Weighted clusters for the SU(4) Heisenberg model on the square-hexagon-dodecagon lattice with the short diagonals of its hexagons, J = (1, 1, 1, 1)

SU(4) spins, each with four colours, sit on the infinite square-hexagon-dodecagon lattice with the short diagonals of its hexagons. Its 2D cell has twelve sites (A1 to A12), and A12(0,1) is A12 shifted by (0,1) cells. Each cell's 30 bonds form four symmetry classes:
class 1, J₁ = 1: A1–A7, A2–A5, A3–A4, A6–A11, A8–A12, A9–A10 (making dimers)
class 2, J₂ = 1: A1–A12(0,1), A2–A6, A3–A9(1,0), A4–A10(1,0), A5–A11, A7–A8(0,1) (making dimers)
class 3, J₃ = 1: A1–A2, A3–A7, A4–A5, A6–A9, A8–A11, A10–A12 (making dimers)
class 4, J₄ = 1: A1–A3, A1–A5, A2–A4, A2–A7, A3–A5, A4–A7, A6–A8, A6–A10, A8–A10, A9–A11, A9–A12, A11–A12 (short diagonals, making triangles)
H = Σ J Pᵢⱼ counts each bond once. Pᵢⱼ swaps two sites' colours. Bound the ground-state energy per site, e.

Bounds are rounded outwards (lower ones down, upper ones up), and a tiny safety margin can shift even round values. Unless stated otherwise, gaps and percentages come from the printed numbers.

Let p₁, p₂, p₃, p₄ be the means of ⟨P⟩ over each class. Then e = 0.5 p₁ + 0.5 p₂ + 0.5 p₃ + p₄. The contents of Young diagrams with at most four rows show p₁ + p₂ + p₃ + 2p₄ ≥ −3 on a five-arm star (A1, A2, A3, A5, A7, A12(0,1)). Multiplying by 0.5 gives e ≥ −1.5000.

Any state bounds e from above. These repeat a unit along the given cell vectors, perhaps with commuting or disjoint gates on top, so that interval arithmetic can evaluate them on the infinite lattice.
optimized unit | repeated by | e ≤
twelve unentangled spins | (1,0) (0,1) | 10⁻⁶
four 6-site clusters | (1,0) (1,−2) | −0.9010
four 6-site clusters joined by twelve 2-site gates | (1,0) (1,−2) | −0.9487

For Anderson's cluster bound, spread one cell's total couplings, 6 for p₁, 6 for p₂, 6 for p₃ and 12 for p₄, over the matching terms in a cluster, to make an operator W. Averaged over its symmetry copies, ⟨W⟩ = 12e in the ground state, so e ≥ λ/12 for its lowest eigenvalue λ. The weights can be tuned, and other terms added with weights that cancel over equivalent places, since neither changes that average. These are four of 28 clusters tried with tuned weights, each the best trade-off of bound and simplicity in its size range, except III, picked as a weaker contrast:
I, A1 with its five neighbours: A1, A7, A2, A3, A5, A12(0,1)
II, A1 with its five neighbours and two further sites: A1, A7, A2, A3, A5, A12(0,1), A8(0,1), A11(0,1)
III, a square with four of its eight neighbours: A1, A7, A8(0,1), A12(0,1), A2, A3, A10(0,1), A11(0,1)
IV, A1 with its five neighbours and four further sites: A1, A7, A2, A3, A5, A4, A12(0,1), A8(0,1), A11(0,1), A9(0,1)

The table has certified lower bounds on e, with the number of free weights in brackets. The gap is from a row's best bound to the best trial state's energy, relative to 1.5737, that state's depth below the infinite-temperature energy 0.625.
cluster | sites | bonds by class | equal weights | tuned weights | added pair terms | added three-site terms | gap | seconds
I | 6 | 2+1+2+4 | −1.5001 | −1.5001 (5) | −1.5001 (6) | −1.5001 (12) | 35% | 0.2
II | 8 | 3+2+3+5 | −1.6418 | −1.3838 (9) | −1.3527 (15) | −1.3306 (40) | 24% | 1
III | 8 | 2+2+4+4 | −1.9585 | none free | none free | none free | 64% | 0.1
IV | 10 | 4+2+4+9 | −1.3925 | −1.2810 (15) | −1.2346 (29) | not run | 18% | 7
On IV, tuned weights close 25% of the gap from −1.3925 and added pair terms 10%. The 6 sites of I beat the 8 of III by 0.4584.

Number the sites of II from 1 to 8. Each row's terms share its weight evenly.
for | terms | equal weight | mean in a ground state of that W | tuned weight
p₁ | 1–2 | 2 | 0.232 | 2.76
p₁ | 3–5 | 2 | −0.690 | 2.55
p₁ | 6–7 | 2 | −0.885 | 0.69
p₂ | 1–6 | 3 | −0.252 | 4.63
p₂ | 2–7 | 3 | −0.883 | 1.37
p₃ | 1–3 | 2 | −0.731 | 2.36
p₃ | 2–4 | 2 | 0.004 | 3.76
p₃ | 7–8 | 2 | −0.990 | −0.12
p₄ | 1–4 | 2.4 | −0.933 | 2.48
p₄ | 1–5 | 2.4 | −0.955 | 1.99
p₄ | 2–3 | 2.4 | −0.487 | 2.84
p₄ | 4–5 | 2.4 | −0.931 | 3.48
p₄ | 6–8 | 2.4 | −0.933 | 1.21
Equal weights let p₁ be −0.885 on 6–7 but 0.232 on the equivalent 1–2. Tuning gives these two terms the weights 0.69 and 2.8, and both means become −0.308 in a mixture of the tuned W's lowest states. For the Young diagrams [2,2,2,2], [3,2,2,1], [3,3,1,1], [4,2,1,1], [3,3,2], W's lowest levels are −16.6070, −16.6037, −16.0354, −15.8093, −13.8636, and no other sector goes below the least of them. With these rounded weights, interval Cholesky factorization proves W ≥ −16.6071, so e ≥ −1.3840. The table's −1.3838 comes from a separate certificate, with the weights tuned to seven decimals.

That optimum still tells apart operators that the lattice makes equivalent. Added terms equalize the sets (a), (b) and (c) in turn, each the best of up to four tried, using five of the six further free weights.
set | added terms | mean just before its turn | weight
(a) | P on 1–8 | 0.142 | 0.91
(a) | P on 3–7 | −0.352 | −0.75
(a) | P on 4–6 | −0.027 | −0.16
(b) | P on 2–5 | 0.559 | 0.25
(b) | P on 3–4 | −0.167 | −0.25
(c) | P on 2–8 | 0.061 | 0.34
(c) | P on 3–6 | −0.109 | 0.08
(c) | P on 4–7 | −0.211 | −0.42
The 13 earlier weights are now 3.06, 2.61, 0.33, 3.54, 2.46, 2.48, 3.52, 0, 2.72, 2.07, 4.04, 2.75, 0.42. With this rounding, W ≥ −16.2512, so e ≥ −1.3543, a gain of 0.0297. With unrounded weights, the three steps bring 58.6%, 26.9% and 14.5% of the gain. The table's −1.3527 comes from a separate certificate, with all 15 free weights tuned to seven decimals.

The best lower bound is the table's entry for IV with added pair terms, whose certificate isn't printed. So −1.2346 ≤ e ≤ −0.9487, which is 0.9487 to 1.2346 below the unentangled state's 0.
uncertified mean | optimum of cluster IV | best trial state | difference × coefficient in e
p₁ | −0.2632 | −0.3680 | −0.0524
p₂ | −0.6649 | −0.0394 | 0.3128
p₃ | −0.4712 | −0.4012 | 0.0350
p₄ | −0.5349 | −0.5445 | −0.0096
The last column adds up to 0.2858, which differs from cluster IV's gap of 0.2859 owing to rounding.

Retuning cluster II, without added terms, at other values of J₄ gives these bounds, beside its uncertified means:
J₄ | e ≥ | p₁ | p₂ | p₃ | p₄
0.25 | −1.1170 | −0.69 | −0.70 | −0.74 | −0.21
0.5 | −1.1759 | −0.66 | −0.68 | −0.76 | −0.26
0.75 | −1.2495 | −0.54 | −0.67 | −0.72 | −0.38
1.25 | −1.5660 | −0.20 | −0.66 | −0.30 | −0.79
1.5 | −1.7764 | −0.16 | −0.51 | −0.23 | −0.88
2 | −2.2359 | −0.13 | −0.37 | −0.19 | −0.94
Used as a trial state at another J₄, the original ground state has energy e + (p₄)(J₄ − 1), which can't be below that row's bound. Since e ≤ −0.9487, J₄ = 0.25 gives p₄ ≤ (−1.1170 + 0.9487)/(−0.75) ≤ 0.225.